Model of an ion on a combination sideband and a blue sideband with a Stark term and a Kerr term: which of two sectors lies lower

A doublet (σz = ±1, σ₊ = σ₋† = |↑⟩⟨↓|) couples to untruncated oscillators a and b. In units of a's quantum,
H = a†a + b†b + 0.5σz + 0.5σz a†a + 0.25a†²a² + 0.6(abσ₊ + a†b†σ₋) + 0.2(a†σ₊ + aσ₋).
E₁ is the lowest energy among the states that H connects to |0,1,↓⟩ (no quanta in a, one in b), and E₂ the same for |1,0,↓⟩. Enclose E₂ − E₁.

Bounds are rounded outwards (lower ones down, upper ones up), and pivots are rounded down. Gaps come from the printed numbers.

First sector. abσ₊ annihilates |0,1,↓⟩, and a†σ₊ and a†b†σ₋ alternately generate |0,1,↓⟩, |1,1,↑⟩, |2,2,↓⟩, |3,2,↑⟩, |4,3,↓⟩, …. In this chain d(n) = ⟨n|H|n⟩ and β(n) = ⟨n−1|H|n⟩², counting sites from 0.
|2j,j+1,↓⟩: d(2j) = 2j + (j+1) − 0.5 − 0.5(2j) + 0.25(2j)(2j−1) = j² + 1.5j + 0.5, β(2j) = 0.36(j+1)(2j).
|2j+1,j+1,↑⟩: d(2j+1) = (2j+1) + (j+1) + 0.5 + 0.5(2j+1) + 0.25(2j+1)(2j) = j² + 4.5j + 3, β(2j+1) = 0.04(2j+1).
Thus d = 0.5, 3, 3, 8.5, 7.5, 16, 14, 25.5, … and β = 0, 0.04, 1.44, 0.12, 4.32, 0.2, 8.64, 0.28, ….

Second sector. abσ₊ annihilates |1,0,↓⟩, and a†σ₊ and a†b†σ₋ alternately generate |1,0,↓⟩, |2,0,↑⟩, |3,1,↓⟩, |4,1,↑⟩, |5,2,↓⟩, ….
|2j+1,j,↓⟩: d(2j) = (2j+1) + j − 0.5 − 0.5(2j+1) + 0.25(2j+1)(2j) = j² + 2.5j, β(2j) = 0.36j(2j+1).
|2j+2,j,↑⟩: d(2j+1) = (2j+2) + j + 0.5 + 0.5(2j+2) + 0.25(2j+2)(2j+1) = j² + 5.5j + 4, β(2j+1) = 0.04(2j+2).
Thus d = 0, 4, 3.5, 10.5, 9, 19, 16.5, 29.5, … and β = 0, 0.08, 1.08, 0.16, 3.6, 0.24, 7.56, 0.32, ….

In the second sector, ψ = (50, −4, 1) has Σψ² = 2517 and Σdψ² = 64 + 3.5 = 67.5, and the links subtract 2(200√0.08 + 4√1.08) ≥ 121.4, so ⟨H⟩ ≤ (67.5 − 121.4)/2517 ≤ −0.021. For any weight q > 0, a link can lower the energy by at most qψ(n)² + (β/q)ψ(n−1)², by a completed square. So H ≥ diag R, with R(n) = d(n) − q(n) − β(n+1)/q(n+1) and q(0) = 0. In the first sector, q(2j) = j+1 and q(2j+1) = 2j+1 give, for n ≥ 1,
R(2j) = j² + 1.5j + 0.5 − (j+1) − 0.04 = j² + 0.5j − 0.54,
R(2j+1) = j² + 4.5j + 3 − (2j+1) − 0.36(2j+2) = j² + 1.78j + 1.28.
Beyond site 3, R(n) ≥ R(4) = 4.46 ≥ x = 0.478, so there the pivots of H − x, eliminated inwards by p(n) = d(n) − x − β(n+1)/p(n+1), are at least q(n). From q(4) = 3, rounding down:
p(3): 8.022 − 4.32/3 → 6.582
p(2): 2.522 − 0.12/6.582 → 2.503
p(1): 2.522 − 1.44/2.503 → 1.946
p(0): 0.022 − 0.04/1.946 → 0.001
All are positive, so E₁ ≥ 0.478 > −0.021 ≥ E₂.

Conversely, for E₁, ψ = (20, −2, 1) has Σψ² = 405 and Σdψ² = 200 + 12 + 3 = 215, and the links subtract 2(40√0.04 + 2√1.44) ≥ 20.8, so ⟨H⟩ ≤ (215 − 20.8)/405 ≤ 0.48. For E₂, q(2j) = 2j+1 and q(2j+1) = 2j+2 give, for n ≥ 1,
R(2j) = j² + 2.5j − (2j+1) − 0.04 = j² + 0.5j − 1.04,
R(2j+1) = j² + 5.5j + 4 − (2j+2) − 0.36(j+1) = j² + 3.14j + 1.64.
Beyond site 3, R(n) ≥ R(4) = 3.96 ≥ x = −0.023, and from q(4) = 5:
p(3): 10.523 − 3.6/5 → 9.803
p(2): 3.523 − 0.16/9.803 → 3.506
p(1): 4.023 − 1.08/3.506 → 3.714
p(0): 0.023 − 0.08/3.714 → 0.001
Hence 0.499 ≤ E₁ − E₂ ≤ 0.48 + 0.023 = 0.503.

With more digits, and the two gaps' sum relative to the splitting of about 0.501:
last site kept | E₁ | E₂ | both gaps/splitting | decided | time
1 | [0.4778, 0.4842] | [−0.0219, −0.0199] | 0.017 | yes | 7 ms
2 | [0.479382, 0.479479] | [−0.021556, −0.021535] | 2.4e-4 | yes | 6 ms
3 | [0.4794355, 0.4794434] | [−0.02154342, −0.02154285] | 1.7e-5 | yes | 8 ms
So −0.5009869 ≤ E₂ − E₁ ≤ −0.5009783 from the last row, against −0.5 without the coupling. The last row's upper states have ⟨a†a⟩ ≈ 0.0152, ⟨b†b⟩ ≈ 1.00 and ⟨σz⟩ ≈ −0.979, against ⟨a†a⟩ ≈ 1.01, ⟨b†b⟩ ≈ 5.07e-4 and ⟨σz⟩ ≈ −0.988 (uncertified).

With the couplings scaled by λ:
λ | E₂ − E₁
0.25 | [−0.501, −0.500]
0.5 | [−0.501, −0.500]
0.75 | [−0.502, −0.501]
1 | [−0.501, −0.500]
1.25 | [−0.498, −0.497]
1.5 | [−0.484, −0.483]
2 | [−0.350, −0.349]